Ground-state bootstrap of a double well coupled to a harmonic mode

On the whole of ℝ², with ħ = 1, H = ½(p_x² + p_y²) + V and
  V = 0.25(x² − 2)² − 0.25x + 2y² + 0.25x²y².
Bound the ground energy E₀ on both sides.

Bounds, including derived ones, are rounded outwards (lower ones down, upper ones up). Widths, growth factors and percentages come from the printed numbers, and keep two significant digits.

Expanded, V = 0.25x⁴ + 0.25x²y² − x² + 2y² − 0.25x + 1. The ground state is invariant under y → −y. The partial derivatives of V are
  V_x = x³ + 0.5xy² − 2x − 0.25
  V_y = 0.5x²y + 4y
Stationarity, ⟨[H, O]⟩ = 0, gives
  O = xp_x: ⟨p_x²⟩ = ⟨x⁴⟩ + 0.5⟨x²y²⟩ − 2⟨x²⟩ − 0.25⟨x⟩
  O = yp_y: ⟨p_y²⟩ = 0.5⟨x²y²⟩ + 4⟨y²⟩
  O = p_x: ⟨x³⟩ + 0.5⟨xy²⟩ − 2⟨x⟩ − 0.25 = 0
So E₀ = ⟨ε⟩, with ε = 0.75x⁴ + 0.75x²y² − 2x² + 4y² − 0.375x + 1.

Every state has ⟨O†O⟩ ≥ 0, and the ground state also has ⟨O†[H, O]⟩ ≥ 0, as O cannot lower its energy. For O = ∂_x + W, with a polynomial W, these are ⟨P⟩ ≥ 0 and ⟨N⟩ ≥ 0, where
  P = xV_x + W² − W_x, N = ½V_xx − 2WV_x + 0.5|∇W|², and likewise in the other variables.

From below:
  O = ∂_x − 0.5 + 0.2x + 0.2x²: P₁ = 1.04x⁴ + 0.5x²y² + 0.08x³ − 2.16x² − 0.85x + 0.05
  O = ∂_y + 2y: P₂ = 0.5x²y² + 8y² − 2
  ε − 0.5P₁ − 0.5P₂ = 0.23x⁴ + 0.25x²y² − 0.04x³ − 0.92x² + 0.05x + 1.975
This equals 0.99 + 0.25x²y² + vᵀGv, where the positive pivots of G's Gaussian elimination show that it is a sum of squares:
  v = (x², x, 1), G = [0.23, −0.02, −0.47; −0.02, 0.02, 0.025; −0.47, 0.025, 0.985], pivots ≈ 0.23, 0.018, 0.011
Hence E₀ ≥ 0.99.

From above:
  O = ∂_x + 1.7x: N₃ = −3.4x⁴ − 1.7x²y² + 8.3x² + 0.25y² + 0.85x + 0.445
  O = ∂_y + 2.2y: N₄ = −2.2x²y² + 0.25x² − 17.6y² + 4.42
  −ε − 0.224N₃ − 0.232N₄ + 0.038V_x = 0.0116x⁴ + 0.1412x²y² + 0.038x³ + 0.019xy² + 0.0828x² + 0.0272y² + 0.1086x − 2.13462
This equals −2.2 + Σ vᵀGv:
  v = (x², x, 1), G = [0.0116, 0.019, 0.006; 0.019, 0.0708, 0.0543; 0.006, 0.0543, 0.06538], pivots ≈ 0.012, 0.040, 0.012
  v = (xy, y), G = [0.1412, 0.0095; 0.0095, 0.0272], pivots ≈ 0.14, 0.027
Hence E₀ ≤ 2.2.

Give weight 1 to x and y and weight 2 to each momentum. Both conditions, for all O up to a total weight, and stationarity, for products of two such O, form a semidefinite program in the moments. Its least and greatest ⟨H⟩ bound E₀, and its duals are checked exactly. The width between the bounds is relative to the zero-point energy, E₀ − min V ≈ 1.99.

constraints | free moments | lower | upper | width | seconds
⟨V⟩ with position moments only | 8 | −0.3611 | none | — | 0.05
weight 2, without ⟨O†[H, O]⟩ ≥ 0 | 7 | 1.05 | none | — | 0.06
weight 2 (8 operators) | 10 | 1.05 | 2.10 | 0.53 | 0.09
weight 3 (16 operators) | 20 | 1.590 | 2.01 | 0.21 | 0.2
weight 4 (30 operators) | 30 | 1.63093 | 1.675 | 0.022 | 0.4
weight 5 (50 operators) | 48 | 1.6312166 | 1.63141 | 9.7×10⁻⁵ | 2
weight 6 (80 operators) | 65 | 1.63122299 | 1.63122309 | 5.0×10⁻⁸ | 7

Trial states give E₀ ≤ 1.6329 (Hartree product) and E₀ ≤ 1.63122305 (44 oscillator states a variable). The bootstrap's upper bound passes the first at weight 5.

With constraints left out at weight 5, each bound's distance from the opposite end of the best interval, [1.63122299, 1.63122305], grows by the factor in brackets:

restriction | lower | upper
no product of two momenta | 1.63097 (×39) | 1.719 (×470)
⟨O†O⟩ only without momenta | 1.631151 (×11) | 1.6404 (×49)
⟨O†[H, O]⟩ ≥ 0 only to weight 4, stationarity kept | 1.63093 (×45) | 1.675 (×230)
⟨O†O⟩ only to weight 4 | 1.631210 (×2.0) | 1.6341 (×15)
no O of weight 5 acts on x | 1.63096 (×41) | 1.674 (×230)

The same constraints bound other means. The further columns are uncertified.

mean of | certified at weight 5 | a loose optimum at weight 2, without ⟨O†[H, O]⟩ ≥ 0 | Hartree product state
x | [0.91311, 0.91412] | 0.058 | 0.91
x² | [1.41628, 1.41688] | 2.05 | 1.41
y² | [0.23134, 0.23136] | 0.25 | 0.23
x²y² | [0.31495, 0.31508] | 0.00085 | 0.33
x⁴ | [3.5261, 3.5284] | 4.24 | 3.52
p_x² | [0.62276, 0.62358] | 0.12 | 0.62

The variance of x is at least 0.58, so the dipole sum rule makes its polarizability at least 4 × 0.58² ≥ 1.345. A Gaussian with variances 0.31 and 0.23, centred at (1.1, 0), gives E₀ ≤ 1.6999, above the best upper bound by 3.5% of the zero-point energy. The harmonic approximation min V + ½Σω, with min V ≈ −0.361 and ω ≈ 2.12, 2.25, gives 1.824, which is provably too high.